A bulk donor with uniaxial chiral spin–orbit coupling, in a Zeeman field

In effective atomic units, H = ½p² + 0.4(σ_xp_x + σ_yp_y) + σ_zp_z − 0.2σ_z − 1/r, with Pauli matrices σ. Enclose E, the second level with J_z = L_z + σ_z/2 = 1/2, in the 3D continuum.

Bounds are rounded outwards (lower ones down, upper ones up). Gaps and percentages come from the printed numbers.

Without the attraction, H₀ has the lowest band ½p² − √((0.4p_x)² + (0.4p_y)² + (p_z − 0.2)²). At its minimum the spin lies along the field, and the energy is E₀ = −1²/2 − 0.2 = −0.7.

Giving 0.165p² to the attraction puts its second level in this sector, n = 2, at −0.125/0.33. Then the band of H₀ − 0.165p² starts at −1²/1.34 − 0.2 = −317/335. Together, E ≥ −1.3251.

To prove E ≥ ε, show that H − ε has at most one negative eigenvalue. For a share t of the kinetic energy, write H − ε = [t(p² + λ²)/2 − 1/r] + W. The bracket is diagonal in the Sturmians, which are Coulomb functions with the common exponent λ and ⟨1/r⟩ = 1, here times i^ℓ. Its entries are tλn − 1, with n = radial nodes + ℓ + 1, so only the first few are negative. If W ≥ 0, then W ≥ WP(PWP)⁻¹PW for any projector P (Aronszajn), and with P on a few Sturmians that leaves a finite matrix.

Now P takes all Sturmians with n ≤ N. The upper bound is Rayleigh–Ritz's in the same shells, with its own λ, and both are checked in interval arithmetic.
N | functions | λ | t | lower | upper | gap/binding | seconds, given λ
2 | 4 | 1.4 | 0.27 | −1.15 | −0.32 | 6.0 | 0.009
3 | 9 | 1.4 | 0.21 | −1.04 | −0.57 | 3.4 | 0.01
5 | 25 | 1.2 | 0.17 | −0.925 | −0.758 | 1.2 | 0.01
7 | 49 | 1.2 | 0.132 | −0.875 | −0.809 | 0.47 | 0.02
10 | 100 | 1.2 | 0.113 | −0.8455 | −0.8338 | 0.084 | 0.03
14 | 196 | 1.2 | 0.108 | −0.83953 | −0.83882 | 0.0051 | 0.09
20 | 400 | 1.2 | 0.108 | −0.8391598 | −0.8391543 | 4.0e-5 | 0.4
25 | 625 | 1.2 | 0.108 | −0.839157234 | −0.839157163 | 5.1e-7 | 0.9
The binding energy obeys 0.139157163 ≤ E₀ − E ≤ 0.139157234, and relative gaps use its lower end. The earlier lower bound falls short of the best upper one by 349% (shared kinetic energy).

Keeping only the lowest angular momenta, at N = 14 and the same λ, with t searched afresh:
max ℓ | its weight in ψ at N = 25 (uncertified) | lower | upper
0 | 0.0779 | −1.37 | −0.32
1 | 0.0544 | −1.14 | −0.62
2 | 0.1255 | −1.00 | −0.740
3 | 0.1921 | −0.94 | −0.789
4 | 0.1904 | −0.897 | −0.811

The best Ritz function's moments (uncertified) are ⟨1/r⟩ ≈ 0.281, ⟨r⟩ ≈ 5.20, ⟨σ_xp_x + σ_yp_y⟩ ≈ −0.0805, ⟨σ_zp_z⟩ ≈ −0.974 and ⟨σ_z⟩ ≈ 0.977.

Other levels, bounded the same way:
sector | level | lower | upper | level − E ≥ | ≤
J_z = −1/2 | 1 | −0.88655 | −0.88654 | −0.04740 | −0.04738
J_z = 3/2 | 1 | −0.83978 | −0.83977 | −0.00063 | −0.00061
J_z = −3/2 | 1 | −0.7645 | −0.7628 | 0.0746 | 0.0764
J_z = 1/2 | 1 | −1.23998 | −1.23997 | −0.40083 | −0.40081

Varying the Zeeman field:
Zeeman field | E₀ | binding at least | at most
0 | −0.5 | 0.16328 | 0.16329
0.1 | −0.6 | 0.14232 | 0.14233
0.2 | −0.7 | 0.13915 | 0.13916
0.4 | −0.9 | 0.13593 | 0.13595
0.8 | −1.3 | 0.13283 | 0.13285